The mean square charge of Cl in HBCl⁺ from energy bounds alone

HBCl⁺ is linear, in the order H–B–Cl along z. It has B–H = 1.19 Å and B–Cl = 1.60 Å. Ĥ is the Coulomb Hamiltonian of 10 electrons (12 more are frozen) in 9 orbitals: 5σ² 6σ² 7σ² 2π⁴ of Hartree–Fock (RHF) in cc-pVDZ, and the 4 virtual combinations closest to the STO-3G space. Its rounded integrals define a finite-basis problem, not the continuum one. Energies are in mEh, with totals counted from E(RHF) = −484.468 Eh. The Fock levels are 5σ −1457 (79% on Cl), 6σ −973 (45% on Cl), 7σ −893 (40% on B), 2π −797 (87% on Cl), 3π −125 (88% on B), 8σ 76 (52% on B) and 9σ 497 (50% on B). Percentages are uncertified weights of orbitals on atoms and, below, of vectors in excitations i → a of the RHF determinant (only the largest are listed).

ψ is the lowest of 1436 ¹A₁ states (in C₂v), and A is the mean square charge of Cl, (n − 7)², where n counts the electrons in its valence atomic orbitals. Operators are projected on these states. Atomic orbitals are the valence STO-3G functions, projected on the active orbitals and Löwdin-orthogonalized. Enclose ⟨A⟩ in ψ from the concavity of the lowest energy of Ĥ + λA, using a sharp floor under the second level and these trial states, found anew at each λ in fixed orbitals: configuration interaction truncated by excitation rank. Bounds are rounded outwards. Widths are taken from the printed bounds; other table entries, intermediate steps and diagnostics use unrounded values.

As exceptions, the worked example's bounds on ⟨A⟩, its δ, each λ* and ratios quoted in the text come from the printed numbers. The Ritz bound U is rounded up, and Temple's L down.

The RHF value is 1.03. A's spectrum lies between A₋ = 0 and A₊ = 49. With ψ as a trial state, the lowest ¹A₁ level of Ĥ + λ(A − 1) obeys E₀(λ) ≤ E₀(0) + λ(⟨A⟩ − 1). So ⟨A⟩ is enclosed by a Ritz bound U ≥ E₀(0) and Temple's L = E − σ²/(β − E) ≤ E₀(±λ), where E and σ are a trial state's mean energy and spread. β is the second level (at λ = 0, 91% 2π → 3π) rounded down, and is proved by an untimed Cholesky factorization after lifting the lowest state. λ is in mEh.

CISDTQ (751 functions) has U = −62.30. At λ = 50, L = −71.912 − 33.192²/(250 + 71.912) ≈ −75.34, so ⟨A⟩ ≥ 1 + (−75.34 + 62.30)/50 ≈ 0.73. At λ = −20, L = −60.390 − 20.306²/(249 + 60.390) ≈ −61.73, so ⟨A⟩ ≤ 1 + (−62.30 + 61.73)/20 ≈ 0.98.
λ | E | σ | β | L | ⟨A⟩
−100 | −72.03 | 9.93 | 222 | −72.37 | ≤ 1.11
−50 | −60.39 | 14.7 | 243 | −61.10 | ≤ 0.98
−20 | −60.39 | 20.3 | 249 | −61.73 | ≤ 0.98
−10 | −61.18 | 22.2 | 250 | −62.78 | ≤ 1.05
−5 | −61.70 | 23.2 | 251 | −63.43 | ≤ 1.23
0 | −62.30 | 24.2 | 251 | −64.17 | –
10 | −63.72 | 26.1 | 251 | −65.89 | ≥ 0.64
20 | −65.41 | 27.9 | 251 | −67.89 | ≥ 0.72
50 | −71.91 | 33.2 | 250 | −75.34 | ≥ 0.73
100 | −86.50 | 40.8 | 243 | −91.57 | ≥ 0.70
200 | −125.37 | 52.6 | 215 | −133.50 | ≥ 0.64

Summed over excited states, the uncertified curvature −E₀″(0) is χ = 2×0.423²/398 (79% 2π → 3π) + 2×0.199²/661 (74% 7σ → 8σ) + 2×0.291²/707 (49% 6σ → 8σ) + 2×0.442²/1100 (27% 6σ → 9σ) + … ≈ 0.00300. If the uncertainty δ = U − L(0) = 1.87 and χ stayed constant, ±λ would give a width of 2δ/λ + χλ, which is least, 0.21, at λ* = √(3.74/0.00300) ≈ 35. Of the actual 0.25, rounding aside, about 54% comes from the errors of L, 42% from curvature and the rest from the error of U.

For each trial space, trying round λ in a range set by λ*, the excitation gap and A's spread, and with the width in units of 0.165, the distance from RHF's 1.035 to the uncertified true 0.870:
trial | dimension | ms each | δ | λ* | best λ tried | lower | upper | width
RHF | 1 | <0.1 | 380 | 500 | ±100 | A₋ | 5 | 30
CISD | 78 | 0.6 | 36 | 150 | ±100 | A₋ | 1.4 | 8.5
CISDT | 298 | 4 | 14 | 97 | ±100 | 0.58 | 1.19 | 3.7
CISDTQ | 751 | 38 | 1.9 | 35 | 50, −20 | 0.73 | 0.98 | 1.5
CISDTQ5 | 1163 | 140 | 0.14 | 9.7 | ±10 | 0.841 | 0.899 | 0.35
CISDTQ56 | 1380 | 240 | 0.020 | 3.7 | ±5 | 0.858 | 0.882 | 0.15

From CISDTQ to CISDTQ56, δ shrinks 95-fold and the width 10-fold. The RHF value, 1.0349, is first excluded by CISDTQ, and CISDTQ56 proves that correlation in this space lowers ⟨A⟩ by 0.152 to 0.177.

Varying B–Cl, with new orbitals but λ kept near its best value above, CISDTQ56 gives:
B–Cl | RHF value | β − U | δ | λ | lower | upper
1.40 Å | 1.36 | 392 | 0.015 | ±2 | 1.180 | 1.205
1.60 Å | 1.03 | 313 | 0.020 | ±5 | 0.858 | 0.882
1.90 Å | 0.77 | 229 | 0.017 | ±5 | 0.586 | 0.602
2.20 Å | 0.62 | 173 | 0.0063 | ±5 | 0.4208 | 0.4295
2.60 Å | 0.54 | 133 | 0.00045 | ±2 | 0.2625 | 0.2652

So ⟨A⟩ falls at each step from 1.40 Å to 2.60 Å.